A Delsarte–Yudin test of the axes through the matrices of the symmetric group on 5 objects as a ground state of 1/r⁴ on ℝP¹⁵

N = 120 undirected axes in ℝ¹⁶ act as classical particles. Two at an angle θ have the distance r = sin θ. The energy E sums 1/r⁴ over all 7140 pairs, and E₀ is its minimum. The candidate is the axes through all permutations of 5 objects, as orthogonal 4×4 matrices on the vectors of zero sum, scaled to unit Frobenius norm.

Bounds are rounded outwards (lower ones down, upper ones up). Unlike other decimals, differences from a bound (also as percentages) use its printed value.

If g⁻¹g′ fixes j points, the inner product of g and g′ is (j − 1)/4. Besides the identity, the group has 44 elements with j = 0, 45 elements with j = 1, 20 elements with j = 2, 10 elements with j = 3. For axes these inner products are squared.

With t = cos²θ, a pair has f(t) = 1/(1 − t)². The zonal polynomials of ℝP¹⁵ are P₁ = (16t − 1)/15, P₂ = (120t² − 36t + 1)/85, P₃ = (704t³ − 440t² + 60t − 1)/323, P₄ = (18304t⁴ − 18304t³ + 5280t² − 440t + 5)/4845, … Decimals are calculated from unrounded values, and then rounded.
t | partners n | f | P₁ | P₂ | P₃ | P₄
0 | 45 | 1 | −1/15 | 1/85 | −1/323 | 1/969
1/16 | 64 | 256/225 | 0 | −5/544 | 77/20672 | −207/165376
1/4 | 10 | 16/9 | 1/5 | −1/170 | −5/646 | 7/3230
So E/N = ½ Σ n f = 30509/450. The candidate's structure factors S_k = 1 + Σ n P_k are S₁ = 0, S₂ = 15/17, S₃ = 330/323, S₄ = 2553/2584, so it's a 1-design. Any configuration's S_k are sums of squares, and for h = Σ c_k P_k,
2E/N = 120c₀ − h(1) + Σ n (f − h) + Σ_(k≥1) c_k S_k.
A bound needs h ≤ f and c₁, c₂, … ≥ 0.

Interpolating f at its own 0, 1/16, 1/16, 1/4, 1/4 gives Newton coefficients 1, 496/225, 12032/3375, 68608/10125, 118784/10125, and h = 392032/334125 + (42293/12375) P₁ + 6.0662 P₂ + (80104/12375) P₃ + (299744/96525) P₄. It proves E₀/N ≥ 60.28, and misses the candidate by (c₂S₂ + c₃S₃ + c₄S₄)/2 ≈ 7.52.

With S₁ = 0 the 119 partners have the mean t = 13/238, so Jensen's inequality suggests a tangent nearby. At t = 1/15, f = 225/196 and f′ = 3375/1372, so the tangent is h = 24975/21952 + (50625/21952) P₁. The slack f − h = (225/1372)(t − 1/15)²(22 − 15t)/(1 − t)² is nonnegative on [0, 1). Hence E₀/N ≥ (120c₀ − h(1))/2 = (120 × 24975/21952 − 675/196)/2, and
66.54 ≤ E₀/N ≤ 67.80.

These bounds differ by 1.26, which is 60% of the 2.10 saved over random positions. Of the slack, 28.7% comes from t = 0, 0.2% from t = 1/16 and 71.1% from t = 1/4. The candidate is not a ground state: numerical descent reaches a verified E/N ≤ 66.79, which is below the candidate's E/N by 1.01, or 80% of the gap. So 66.54 ≤ E₀/N ≤ 66.79.